Matching powers in a factorization for a Morse-like well

(a) A particle on the line has H = −d²/dx² + V with V = (1/4)e^(−4x) + (3/2)e^(−3x) − (1/4)e^(−2x) − 6e^(−x) (ħ²/2m = 1). E₀ is its lowest energy. Choose the factorization so as to cancel as much of V as possible. Does it give E₀ exactly?
(b) As in (a), with V = 9e^(−4x) + 9e^(−3x) − (51/4)e^(−2x) − 6e^(−x).

Bounds are rounded outwards (lower ones down, upper ones up). Percentages come from the rounded numbers as printed.

(a) Put y = e^(−x) > 0, so that y′ = −y and V = y⁴/4 + 3y³/2 − y²/4 − 6y.

For real W(x), integrating ‖ψ′ + Wψ‖² by parts gives H = A†A + U, with A = d/dx + W and U = V + W′ − W². As A†A ≥ 0, E₀ ≥ inf U, and a number lies under U if the difference can be written with no negative term. Take W = ay² + by + k, and cancel the coefficients in U of
  y⁴: 1/4 − a² = 0, take a = −1/2
  y³: 3/2 − 2ab = b + 3/2 = 0, so b = −3/2
  y²: −2ak − b² − 2a − 1/4 = k − 3/2 = 0, so k = 3/2

With W = −y²/2 − 3y/2 + 3/2,
  W′ = y² + 3y/2 and W² = y⁴/4 + 3y³/2 + 3y²/4 − 9y/2 + 9/4
  U = −9/4
is constant. A annihilates χ = exp(−∫W), and W runs from −∞ to 3/2, so χ decays at both ends. So E₀ = −9/4 exactly.

For comparison: take ψ = φ = y² e^(−5y/2), so that ψ′/φ = 5y/2 − 2. Averaging over the normalized φ², ⟨yⁿ⁺¹⟩/⟨yⁿ⟩ = (n + 4)/5, so ⟨y⟩ = 4/5, ⟨y²⟩ = 4/5, ⟨y³⟩ = 24/25 and ⟨y⁴⟩ = 168/125. Then
  kinetic = ⟨25y²/4 − 10y + 4⟩ = 5 − 8 + 4 = 1
  potential = ⟨y⁴/4 + 3y³/2 − y²/4 − 6y⟩ = 42/125 + 36/25 − 1/5 − 24/5 = −403/125
and E₀ ≤ 1 − 403/125 = −278/125 = −2.224. That is too high by 1.2% of the binding energy.

(b) Put y = e^(−x) > 0, so that y′ = −y and V = 9y⁴ + 9y³ − 51y²/4 − 6y.

Take W = ay² + by + k, and cancel the coefficients in U of
  y⁴: 9 − a² = 0, take a = −3
  y³: 9 − 2ab = 6b + 9 = 0, so b = −3/2
  y²: −2ak − b² − 2a − 51/4 = 6k − 9 = 0, so k = 3/2

With W = −3y² − 3y/2 + 3/2,
  W′ = 6y² + 3y/2 and W² = 9y⁴ + 9y³ − 27y²/4 − 9y/2 + 9/4
  U = −9/4
is constant. A annihilates χ = exp(−∫W), and W runs from −∞ to 3/2, so χ decays at both ends. So E₀ = −9/4 exactly.

For comparison: take ψ = (1 − y/2)φ with φ = y² e^(−7y/2), so that ψ′/φ = −7y²/4 + 5y − 2. Averaging over the normalized φ², ⟨yⁿ⁺¹⟩/⟨yⁿ⟩ = (n + 4)/7, so ⟨y⟩ = 4/7, ⟨y²⟩ = 20/49, ⟨y³⟩ = 120/343, ⟨y⁴⟩ = 120/343, ⟨y⁵⟩ = 960/2401 and ⟨y⁶⟩ = 8640/16807. Then
  norm = ⟨y²/4 − y + 1⟩ = 5/49 − 4/7 + 1 = 26/49
  kinetic = ⟨49y⁴/16 − 35y³/2 + 32y² − 20y + 4⟩ = 15/14 − 300/49 + 640/49 − 80/7 + 4 = 57/98
  potential = ⟨9y⁶/4 − 27y⁵/4 − 51y⁴/16 + 81y³/4 − 27y²/4 − 6y⟩ = 19440/16807 − 6480/2401 − 765/686 + 2430/343 − 135/49 − 24/7 = −59043/33614
and E₀ ≤ (57/98 − 59043/33614)/(26/49) = −9873/4459 < −2.214. That is too high by 1.6% of the binding energy.